Can one electron bind four equal nuclei as a chain of two pairs? Bounding the critical charge with a few certificates

An electron moves around these fixed nuclei, whose positions in bohr are R times these (x, y, z):
  1: charge 1 at (0, 0, −1.75)
  2: charge 1 at (0, 0, −0.75)
  3: charge 1 at (0, 0, 0.75)
  4: charge 1 at (0, 0, 1.75)
E(R) is the ground-state energy. In atomic units, without the constant repulsion between the nuclei, H = −∇²/2 + V, where V is the sum over the nuclei of −(charge)/(distance from the nucleus). Write Δ for ∇².

The nuclei repel with an energy C/R, where C, the sum of their inverse distances at R = 1, is just over 3.752. If every nucleus has charge Z ≤ 2 instead, and all distances are divided by Z, the total energy is Z²(E(R) + ZC/R). An atom and bare nuclei far apart have −Z²/2. So the shape is bound only if
  ZC < −R(E(R) + 1/2).
Variational calculations with many Gaussians find the right side largest near R = 2.4, where E ≈ −1.4192 makes it 2.206 (computed). So the condition can be met up to about Z = 0.588. The task is to prove, without a basis set, that the right side is at most K = 2.27 for every R up to 10.

A few values of R are enough. With lengths in units of R, R²H is the kinetic energy plus R times a fixed potential, so R²E(R) is a minimum of linear functions of R. It is therefore concave, and lies above its chords. It is 0 at R = 0. The claim is that it lies above the parabola −R²/2 − KR. If a proved bound E ≥ e puts it above by a margin
  m = R²(1/2 + e) + KR,
call √(2m) that point's radius. The chord between two points R₁ < R₂ stays above the parabola if R₂ − R₁ is at most the sum of their radii, since the tangent from each point touches the parabola one radius away. So it is enough to cover the range from 0 to 10 with intervals of these radii, the last of them centred at 10 or beyond.

The local energy of φ = exp(−S) is
  W = Hφ/φ = V + ΔS/2 − |∇S|²/2.
For any state ψ, integration by parts gives ⟨ψ|H − W|ψ⟩ = ∫|∇ψ − ψ∇φ/φ|²/2 ≥ 0, so E ≥ inf W (Barta's inequality). Here S must be finite inside the region. It may have cusps, but no kink across a surface, which would add a delta function to W. “Proved” means that W ≥ the bound was verified for all configurations by interval arithmetic on boxes, with 1/r as a coordinate far away, and with each pole bounded through its coefficient. Proved bounds on E, and their radii, are rounded down.

Terms that are alike share a coefficient, and are written as sums:
  Σ is over all the nuclei
  Σ_A is over nuclei 1 and 4
  Σ_B is over nuclei 2 and 3
  Σ_K is over the pairs (1, 2) and (4, 3), 1.0R apart
  Σ_L is over the pair (2, 3), 1.5R apart
Inside a sum, a is the electron's distance from the first nucleus and b from the second. So |∇a| = 1 and Δa = 2/a, and c = ∇a·∇b is the cosine of the angle between the directions to the two nuclei. Also r² = x² + y² + z².

Each new term in S comes from a scan of simple ones, with constants sized from the charges and the variational calculation at that R. Every candidate in turn is added, with all the coefficients roughly optimized, and one is picked by how much of the gap to the computed E it closes, with a penalty for its length. The other candidates shown are sampled afterwards, favouring those that gain, but leaving out any that beat it or nearly tie.

Round 1. Try R = 0.7. There E ≈ −3.12 (computed), which would allow a radius of 0.78. With only the terms Σ_A(a) and Σ_B(a), S loses too much of the margin. Try about 40 candidates for another term, including these:
  term | best bound | radius
  ln(Σ(exp(−2a))) | −3.25 | 0.69
  ln(Σ(1/(5 + a)²)) | −3.34 | 0.63
  1/Σ(1/(5 + a)) | −3.26 | 0.69
  ln(0.7 Σ_A(exp(−1.2a)) + Σ_B(exp(−1.2a))) | −3.18 | 0.74
Keep ln(0.7 Σ_A(exp(−1.2a)) + Σ_B(exp(−1.2a))).
With S = 0.25 Σ_A(a) + 0.08 Σ_B(a) − 1.3 ln(0.7 Σ_A(exp(−1.2a)) + Σ_B(exp(−1.2a))), E ≥ −3.2 is proved.
So m = 0.7²(1/2 − 3.2) + 2.27×0.7 ≈ 0.266, and the radius is at least 0.72, which reaches from 0 to 1.42. The intervals now reach R = 1.42.

Round 2. Step beyond the intervals by about the last radius, and try R = 2. There E ≈ −1.599 (computed), which would allow a radius of 0.54. The terms so far give at best −1.686 (computed), which loses too much of the margin. Try about 110 candidates for another term, including these:
  term | best bound | radius
  ln(Σ(1/(3 + a²))) | −1.681 | none
  Σ_A(1/(5 + a²)) | −1.666 | none
  ln(Σ(1/(10 + a²))) | −1.671 | none
  ln(Σ(exp(−2a))) | −1.636 | none
Keep ln(Σ(exp(−2a))). That is still too low, so try about 90 candidates for another term, including these:
  term | best bound | radius
  ln(Σ(exp(−0.5a))) | −1.635 | none
  z²/(5 + r²) | −1.624 | 0.30
  Σ_L((a − b)²) | −1.632 | 0.15
  ln(2 Σ_A(exp(−0.8a)) + Σ_B(exp(−0.8a))) | −1.636 | none
Keep z²/(5 + r²). That is still too low, so try about 110 candidates for another term, including these:
  term | best bound | radius
  z²/(0.5 + r²) | −1.6238 | 0.30
  Σ_A(√(2 + a²)) | −1.6196 | 0.35
  z²/(2 + r²) | −1.6163 | 0.39
  Σ_B(√(0.5 + a²)) | −1.6229 | 0.31
Keep z²/(2 + r²).
With S = 0.183 Σ_A(a) + 0.112 Σ_B(a) − 0.97 ln(0.7 Σ_A(exp(−1.2a)) + Σ_B(exp(−1.2a))) + 0.09 ln(Σ(exp(−2a))) − 0.9z²/(5 + r²) + 0.4z²/(2 + r²), E ≥ −1.618 is proved.
So m = 2²(1/2 − 1.618) + 2.27×2 ≈ 0.0680, and the radius is at least 0.36, which reaches from 1.64 to 2.36. That leaves a hole between 1.42 and 1.64.

Round 3. Try R = 1.5, inside the hole. There E ≈ −1.933 (computed), which would allow a radius of 0.60.
With S = 0.21 Σ_A(a) + 0.102 Σ_B(a) − 1.06 ln(0.7 Σ_A(exp(−1.2a)) + Σ_B(exp(−1.2a))) + 0.09 ln(Σ(exp(−2a))) − 0.2z²/(5 + r²) − 0.03z²/(2 + r²), E ≥ −1.961 is proved.
So m = 1.5²(1/2 − 1.961) + 2.27×1.5 ≈ 0.118, and the radius is at least 0.48, which reaches from 1.02 to 1.98. The intervals now reach R = 2.36.

Round 4. Step beyond the intervals by about the last radius, and try R = 2.8. There E ≈ −1.285 (computed), which would allow a radius of 0.63. The terms so far give at best −1.333 (computed), which loses too much of the margin. Try about 90 candidates for another term, including these:
  term | best bound | radius
  ln(Σ(1/(5 + a))) | −1.314 | none
  Σ_K(ab/(1 + a + b)) | −1.329 | none
  ln(0.7 Σ_A(exp(−0.5a)) + Σ_B(exp(−0.5a))) | −1.305 | 0.30
Keep ln(0.7 Σ_A(exp(−0.5a)) + Σ_B(exp(−0.5a))). That is still too low, so try about 100 candidates for another term, including these:
  term | best bound | radius
  Σ_K(b/(5 + a)) | −1.3002 | 0.41
  Σ_K((a − b)²) | −1.3047 | 0.31
  z²/√(2 + r²) | −1.3050 | 0.30
  Σ_L(1/(2 + ab)) | −1.3045 | 0.31
Keep Σ_K(b/(5 + a)). That is still too low, so try about 90 candidates for another term, including these:
  term | best bound | radius
  Σ_K(ln(5 + (a − b)²)) | −1.2954 | 0.49
  Σ_K(ab/(0.5 + a + b)) | −1.2993 | 0.42
  ln(Σ(a)) | −1.2969 | 0.47
Keep Σ_K(ln(5 + (a − b)²)).
With S = −0.018 Σ_A(a) + 0.17 Σ_B(a) − 0.508 ln(0.7 Σ_A(exp(−1.2a)) + Σ_B(exp(−1.2a))) + 0.02 ln(Σ(exp(−2a))) − 0.52z²/(5 + r²) + 0.15z²/(2 + r²) − 1.2 ln(0.7 Σ_A(exp(−0.5a)) + Σ_B(exp(−0.5a))) − Σ_K(b/(5 + a)) + 0.1 Σ_K(ln(5 + (a − b)²)), E ≥ −1.297 is proved.
So m = 2.8²(1/2 − 1.297) + 2.27×2.8 ≈ 0.108, and the radius is at least 0.46, which reaches from 2.34 to 3.26. The intervals now reach R = 3.26.

Round 5. Step beyond the intervals by about the last radius, and try R = 3.7. There E ≈ −1.083 (computed), which would allow a radius of 0.91.
With S = −0.02 Σ_A(a) + 0.103 Σ_B(a) − 0.41 ln(0.7 Σ_A(exp(−1.2a)) + Σ_B(exp(−1.2a))) − 0.003 ln(Σ(exp(−2a))) − 0.43z²/(5 + r²) + 0.14z²/(2 + r²) − 1.2 ln(0.7 Σ_A(exp(−0.5a)) + Σ_B(exp(−0.5a))) − 0.6 Σ_K(b/(5 + a)) + 0.09 Σ_K(ln(5 + (a − b)²)), E ≥ −1.098 is proved.
So m = 3.7²(1/2 − 1.098) + 2.27×3.7 ≈ 0.212, and the radius is at least 0.65, which reaches from 3.05 to 4.35. The intervals now reach R = 4.35.

Round 6. Step beyond the intervals by about the last radius, and try R = 5. There E ≈ −0.920 (computed), which would allow a radius of 1.3.
With S = 0.02 Σ_A(a) + 0.03 Σ_B(a) − 0.59 ln(0.7 Σ_A(exp(−1.2a)) + Σ_B(exp(−1.2a))) + 0.06 ln(Σ(exp(−2a))) − 0.2z²/(5 + r²) + 0.1z²/(2 + r²) − 0.9 ln(0.7 Σ_A(exp(−0.5a)) + Σ_B(exp(−0.5a))) − 0.1 Σ_K(b/(5 + a)) + 0.06 Σ_K(ln(5 + (a − b)²)), E ≥ −0.933 is proved.
So m = 5²(1/2 − 0.933) + 2.27×5 ≈ 0.525, and the radius is at least 1.02, which reaches from 3.98 to 6.02. The intervals now reach R = 6.02.

Round 7. Step beyond the intervals by about the last radius, and try R = 7. There E ≈ −0.796 (computed), which would allow a radius of 1.7.
With S = 0.01 Σ_A(a) − 0.392 ln(0.7 Σ_A(exp(−1.2a)) + Σ_B(exp(−1.2a))) + 0.03 ln(Σ(exp(−2a))) − 0.3z²/(5 + r²) + 0.17z²/(2 + r²) − 1.2 ln(0.7 Σ_A(exp(−0.5a)) + Σ_B(exp(−0.5a))) − 0.03 Σ_K(b/(5 + a)) − 0.03 Σ_K(ln(5 + (a − b)²)), E ≥ −0.803 is proved.
So m = 7²(1/2 − 0.803) + 2.27×7 ≈ 1.04, and the radius is at least 1.44, which reaches from 5.56 to 8.44. The intervals now reach R = 8.44.

Round 8. The end of the range needs a certificate of its own, so try R = 10. There E ≈ −0.707 (computed), which would allow a radius of 2.0.
With S = 0.01 Σ_A(a) + 0.0004 Σ_B(a) − 0.517 ln(0.7 Σ_A(exp(−1.2a)) + Σ_B(exp(−1.2a))) + 0.03 ln(Σ(exp(−2a))) − 0.02z²/(5 + r²) − 0.9 ln(0.7 Σ_A(exp(−0.5a)) + Σ_B(exp(−0.5a))) − 0.1 Σ_K(b/(5 + a)) + 0.008 Σ_K(ln(5 + (a − b)²)), E ≥ −0.708 is proved.
So m = 10²(1/2 − 0.708) + 2.27×10 ≈ 1.90, and the radius is at least 1.94, which reaches from 8.06 to 11.94. The intervals now reach R = 11.94.

These 8 certificates prove E(R) ≥ −1/2 − 2.27/R for all R ≤ 10. So at none of those sizes can one electron bind this shape if 0.606 ≤ Z ≤ 2, where the lower end is just over K/C. In particular, H₄³⁺ is not bound in this shape at any of these sizes.